Periodic minorants for the fluxonium potential 0.125φ² + 2 cos φ

A Josephson junction shunted by an inductor, at half a flux quantum, has H = 4n² + V in units of its charging energy, with V = 0.125φ² + 2 cos φ. Here n = −i d/dφ, and φ runs over the whole line. Bound the two lowest levels, E₀ and E₁.

Bounds, including those on π² and E₁ − E₀, are rounded outwards (lower ones down, upper ones up). Gaps come from the printed numbers.

Replacing the cosine by −2 leaves an oscillator of frequency √2, so E₀ ≥ −1.30 and E₁ ≥ 0.12. To do better, take a whole number M, put z = cos(φ/M), and keep the first J of the positive terms in φ² = M²[2(1 − z) + (1/3)(1 − z)² + (4/45)(1 − z)³ + …], for |φ| ≤ πM. Neumann cuts at ±πM only lower the levels, so in each parity the lesser of the inner level and the least V outside is a lower bound. With M = 3, V > 9.025 outside, as π² > 9.8, and J = 1 gives V ≥ 8z³ − 8.25z + 2.25 inside. The inner problem's lowest even and odd states ψ have the sign of a factor G, so μₜ = ∫zᵗGψ dφ are moments of a positive measure (Handy and Bessis). Write (H − E)Gh(z) = GR, with primes for d/dz. Then ∫GRψ dφ = 0 is their recursion.
For E₀, with G = 1 and μ₀ = 1:
  R = ((4/9)z² − 4/9)h″ + (4/9)zh′ + (8z³ − 8.25z + 2.25 − E)h
  8μₜ₊₃ − 8.25μₜ₊₁ + [(1/36)(16t² + 81) − E]μₜ − (4/9)t(t − 1)μₜ₋₂ = 0
  μ₃ = (−9 + 4E + 33μ₁)/32
  μ₄ = (−97μ₁ + 36Eμ₁ + 297μ₂)/288
  μ₅ = (−1649 + 1188E + 9801μ₁ − 4640μ₂ + 1152Eμ₂)/9216
At E = 0.544,
  h = z⁷ + z⁶ − 1.9z⁵ − 3.6z⁴ − 1.4z³ + 2.48z² + 3.28z + 1.307
  h′ = 7z⁶ + 6z⁵ − 9.5z⁴ − 14.4z³ − 4.2z² + 4.96z + 3.28
  h″ = 42z⁵ + 30z⁴ − 38z³ − 43.2z² − 8.4z + 4.96
  R = 8z¹⁰ + 8z⁹ − 23.45z⁸ − (15262/1125)z⁷ + 22.181z⁶ + (293437/45000)z⁵ − (54637/7500)z⁴ − (24829/22500)z³ + (21931/28125)z² + (3637/900000)z + 113839/4500000
R is positive for −1 < z < 1, with minimum 0.0026 at z ≈ 0.939. As h > 0 too, the local energy E + R/h exceeds E, and E₀ > 0.544 (Barta).
For E₁, with G = sin(φ/6) and μ₀ = 1:
  R = ((4/9)z² − 4/9)h″ + ((8/9)z + 4/9)h′ + (8z³ − 8.25z + 85/36 − E)h
  8μₜ₊₃ − 8.25μₜ₊₁ + [(1/36)(16t² + 16t + 85) − E]μₜ + (4/9)tμₜ₋₁ − (4/9)t(t − 1)μₜ₋₂ = 0
  μ₃ = (−85 + 36E + 297μ₁)/288
  μ₄ = (−16 − 117μ₁ + 36Eμ₁ + 297μ₂)/288
  μ₅ = (−1781 + 1188E + 8777μ₁ − 5792μ₂ + 1152Eμ₂)/9216
At E = 0.93,
  h = z⁷ − 2.5z⁵ − 2.1z⁴ + 0.4z³ + 3.15z² + 2.93z + 1.069
  h′ = 7z⁶ − 12.5z⁴ − 8.4z³ + 1.2z² + 6.3z + 2.93
  h″ = 42z⁵ − 50z³ − 25.2z² + 2.4z + 6.3
  R = 8z¹⁰ − 28.25z⁸ + 9.52z⁷ + (9697/360)z⁶ − (4699/360)z⁵ − (15947/2250)z⁴ + (4511/1200)z³ + (2813/6000)z² − (17299/60000)z + 0.03208
R is positive for −1 < z < 1, with minimum 0.0011 at z ≈ 0.647. Also h > 0, so E₁ > 0.93.

The table has the best bounds found for other M and J too, each with an exactly checked h. Diagonalization guides the choice of M, E and the highest moment, and the times leave out the lower orders run first. The gap is from E₀'s lower bound to its best upper bound, which is given below, relative to E₁ − E₀ ≈ 0.438.

M | J | highest moment in either parity | E₀ ≥ | E₁ ≥ | gap | seconds
3 | 1 | 16 | 0.562 | 0.95 | 0.20 | 0.3
3 | 2 | 16 | 0.632 | 1.059 | 0.041 | 0.3
4 | 1 | 20 | 0.600 | 1.012 | 0.11 | 0.4
4 | 3 | 24 | 0.64908 | 1.0860 | 0.0023 | 0.6
5 | 4 | 32 | 0.650032 | 1.087666 | 9.8×10⁻⁵ | 1
6 | 8 | 40 | 0.650075087 | 1.087743304 | 5.0×10⁻⁸ | 3

For M = 4 and J = 3 the potential is (720z⁴ − 8z³ − 666z² − 264z + 308)/45. Moments up to z⁴, z⁸, z¹², z¹⁶, z²⁰ and z²⁴ give E₀ ≥ −1.0, 0.33, 0.630, 0.6481, 0.6490 and 0.64908.

From above, a Gaussian of variance v, and φ times it, have the energies
  1/v + 0.125v + 2 exp(−0.5v)
  3/v + 0.375v + 2(1 − v) exp(−0.5v)

oscillator states of each parity | v | E₀ ≤ | E₁ ≤
1 | 6 | 1.02 | 2.26
4 | 1.4 | 0.65089 | 1.0893
12 | 1.4 | 0.650075109 | 1.087743329
45 | 1 | 0.650075109 | 1.087743329

So the best bounds put the transition energy E₁ − E₀ in [0.437668195, 0.437668242].